Casimir bounds for a Heisenberg magnet in a field on a graph of six sites and six bonds

Site i has spin sᵢ and spin vector Sᵢ (ħ = 1). Enclose the lowest eigenvalue E₀ of
  (a) H = S₁·S₂ + S₂·S₃ + S₂·S₄ + S₄·S₅ + S₄·S₆ + S₅·S₆ − (3/2)Σᵢ Sᵢᶻ, with all spins 1/2
  (b) H = S₁·S₂ + S₂·S₃ + 4S₂·S₄ + S₄·S₅ + S₄·S₆ + S₅·S₆ − 7Σᵢ Sᵢᶻ, with all spins 1

Bounds are rounded outwards (lower ones down, upper ones up). Percentages come from the rounded numbers as printed.

(a) Giving each term its own lowest eigenvalue, E₀ ≥ −9. Larger blocks can do better, and the addition of angular momenta solves some of them.

If the spins of two groups of sites add up to p ≥ q, the scalar product of their spin vectors is at least −q(p + 1). Two groups of sites whose spins add up to p and q have, at total spin S, a scalar product of at least [S(S+1) − p(p+1) − q(q+1)]/2. When a block's field μ equals one of its allowed values of S, S(S+1)/2 − μS is least there. Allowing single bonds to take shares of the field, write H as the sum of the left sides in
  −S₁ᶻ ≥ −1/2
  (1/2)(−S₃ᶻ) ≥ −1/4
  (1/2)S₁·S₂ ≥ −(1/2)·(1/2)·(3/2) = −3/8
  (1/2)[S₁·S₂ − (S₁ + S₂)ᶻ] ≥ (1/2)[(2 − 2·(3/4))/2 − 1] = −3/8
  S₂·S₃ − (S₂ + S₃)ᶻ ≥ (2 − 2·(3/4))/2 − 1 = −3/4
  S₂·S₄ ≥ −(1/2)·(3/2) = −3/4
  (1/4)S₄·S₅ ≥ −(1/4)·(1/2)·(3/2) = −3/16
  (3/4)[S₄·S₅ − (S₄ + S₅)ᶻ] ≥ (3/4)[(2 − 2·(3/4))/2 − 1] = −9/16
  (1/4)S₄·S₆ ≥ −3/16
  (3/4)[S₄·S₆ − (S₄ + S₆)ᶻ] ≥ −9/16
  (1/4)S₅·S₆ ≥ −3/16
  (3/4)[S₅·S₆ − (S₅ + S₆)ᶻ] ≥ −9/16
The shared terms add up: −1 − 1/2 = −3/2 for S₁ᶻ; −1/2 − 1 = −3/2 for S₃ᶻ, S₂ᶻ; 1/2 + 1/2 = 1 for S₁·S₂; 1/4 + 3/4 = 1 for S₄·S₅, S₄·S₆, S₅·S₆; −3/4 − 3/4 = −3/2 for S₄ᶻ, S₅ᶻ, S₆ᶻ. So E₀ ≥ −21/4 = −5.25.

Allowing stars (a site with some of its neighbours), write H as the sum of the left sides in
  (1/3)[S₄·S₅ − (S₄ + S₅)ᶻ] ≥ (1/3)[(2 − 2·(3/4))/2 − 1] = −1/4
  (1/3)[S₄·S₆ − (S₄ + S₆)ᶻ] ≥ −1/4
  S₅·S₆ − (S₅ + S₆)ᶻ ≥ −3/4
  (5/9)[S₂·(S₁ + S₃) − (3/2)(S₁ + S₂ + S₃)ᶻ] ≥ (5/9)[(15/4 − 3/4 − 2)/2 − 9/4] = −35/36
  (1/9)S₂·(S₁ + S₃ + S₄) ≥ −(1/9)·(1/2)·(5/2) = −5/36
  (1/3)[S₂·(S₁ + S₃ + S₄) − 2(S₁ + S₂ + S₃ + S₄)ᶻ] ≥ (1/3)[(6 − 3/4 − 15/4)/2 − 4] = −13/12
  (1/9)[S₄·(S₅ + S₆) − (3/2)(S₄ + S₅ + S₆)ᶻ] ≥ (1/9)[(15/4 − 3/4 − 2)/2 − 9/4] = −7/36
  (5/9)S₄·(S₂ + S₅ + S₆) ≥ −(5/9)·(1/2)·(5/2) = −25/36
Here 1/3 + 1/9 + 5/9 = 1 for S₄·S₅, S₄·S₆; −1/3 − 1/3 − (1/3)·2 − (1/9)·(3/2) = −3/2 for S₄ᶻ; −1/3 − 1 − (1/9)·(3/2) = −3/2 for S₅ᶻ, S₆ᶻ; 5/9 + 1/9 + 1/3 = 1 for S₁·S₂, S₂·S₃; −(5/9)·(3/2) − (1/3)·2 = −3/2 for S₂ᶻ, S₁ᶻ, S₃ᶻ; 1/9 + 1/3 + 5/9 = 1 for S₂·S₄. So E₀ ≥ −13/3 ≥ −4.3334.

Over all pairs of a group with total spin S, Σ Sᵢ·Sⱼ = [S(S+1) − Σ sᵢ(sᵢ+1)]/2. Allowing fully connected groups, write H as the sum of the left sides in
  S₂·S₄ ≥ −3/4
  S₂·(S₁ + S₃) − (3/2)(S₁ + S₂ + S₃)ᶻ ≥ (15/4 − 3/4 − 2)/2 − 9/4 = −7/4
  S₄·S₅ + S₄·S₆ + S₅·S₆ − (3/2)(S₄ + S₅ + S₆)ᶻ ≥ (15/4 − 3·(3/4))/2 − 9/4 = −3/2
Here −1·(3/2) = −3/2 for S₂ᶻ, S₁ᶻ, S₃ᶻ, S₄ᶻ, S₅ᶻ, S₆ᶻ. So E₀ ≥ −4.

For an upper bound, take the state with
  S₂ + S₆ (spin 1) and S₄ coupled to spin 1/2 up, with scalar product −1 and ⟨S₂ᶻ⟩ = ⟨S₆ᶻ⟩ = 1/3, ⟨S₄ᶻ⟩ = −1/6
  S₁ᶻ = S₃ᶻ = S₅ᶻ = 1/2
In a group of sites at its largest spin p, Sᵢ acts as sᵢ/p times the group's spin, and an inner bond gives sᵢsⱼ. The moments follow from a rule: if spins p and q are coupled to total spin S with Sᶻ = S, the first has the mean z component [S(S+1) + p(p+1) − q(q+1)]/(2S + 2). A bond between separate factors of the state gives ⟨Sᵢᶻ⟩⟨Sⱼᶻ⟩. This gives ⟨H⟩ = (1/2)·(1/3) + (1/3)·(1/2) − 1/2 + (−1/6)·(1/2) − 1/2 + (1/2)·(1/3) − (3/2)·2 = −43/12 ≤ −3.5833.

Hence −4 ≤ E₀ ≤ −3.5833, a gap of 12% of the trial energy's depth below the spectrum's mean (at 0). Numerically (uncertified) E₀ ≈ −3.7808, so the lower bound has 53% of the slack.

(b) Term by term, E₀ ≥ −60.

Allowing single bonds to take shares of the field, write H as the sum of the left sides in
  (3/2)(−S₅·S₆) ≥ −3/2
  5(−S₁ᶻ) ≥ −5
  5(−S₃ᶻ) ≥ −5
  S₁·S₂ − 2(S₁ + S₂)ᶻ ≥ (6 − 2·2)/2 − 4 = −3
  S₂·S₃ − 2(S₂ + S₃)ᶻ ≥ −3
  S₂·S₄ ≥ −1·2 = −2
  3[S₂·S₄ − (S₂ + S₄)ᶻ] ≥ 3[(2 − 2·2)/2 − 1] = −6
  S₄·S₅ − 2(S₄ + S₅)ᶻ ≥ −3
  S₄·S₆ − 2(S₄ + S₆)ᶻ ≥ −3
  (5/2)[S₅·S₆ − 2(S₅ + S₆)ᶻ] ≥ (5/2)[(6 − 2·2)/2 − 4] = −15/2
Here −3/2 + 5/2 = 1 for S₅·S₆; −5 − 1·2 = −7 for S₁ᶻ, S₃ᶻ; −1·2 − 1·2 − 3 = −7 for S₂ᶻ; 1 + 3 = 4 for S₂·S₄; −3 − 1·2 − 1·2 = −7 for S₄ᶻ; −1·2 − (5/2)·2 = −7 for S₅ᶻ, S₆ᶻ. So E₀ ≥ −39.

Allowing stars, write H as the sum of the left sides in
  −S₅·S₆ ≥ −1
  4(−S₁ᶻ) ≥ −4
  4(−S₃ᶻ) ≥ −4
  4[S₂·S₄ − (S₂ + S₄)ᶻ] ≥ 4[(2 − 2·2)/2 − 1] = −8
  2[S₅·S₆ − 2(S₅ + S₆)ᶻ] ≥ 2[(6 − 2·2)/2 − 4] = −6
  S₂·(S₁ + S₃) − 3(S₁ + S₂ + S₃)ᶻ ≥ (12 − 2 − 6)/2 − 9 = −7
  S₄·(S₅ + S₆) − 3(S₄ + S₅ + S₆)ᶻ ≥ −7
Here −1 + 2 = 1 for S₅·S₆; −4 − 1·3 = −7 for S₁ᶻ, S₃ᶻ, S₂ᶻ, S₄ᶻ; −2·2 − 1·3 = −7 for S₅ᶻ, S₆ᶻ. So E₀ ≥ −37. Allowing fully connected groups gains nothing.

For an upper bound, take the state with
  S₄ and S₂ coupled to spin 1 up, with scalar product −1 and ⟨S₂ᶻ⟩ = ⟨S₄ᶻ⟩ = 1/2
  S₁ᶻ = S₃ᶻ = S₅ᶻ = S₆ᶻ = 1
This gives ⟨H⟩ = 1/2 + 1/2 + 4·(−1) + 1/2 + 1/2 + 1 − 7·5 = −36.

Hence −37 ≤ E₀ ≤ −36, a gap of 2.8% of the trial energy's depth below the spectrum's mean (at 0). Numerically E₀ ≈ −36.2170, so the lower bound has 78% of the slack.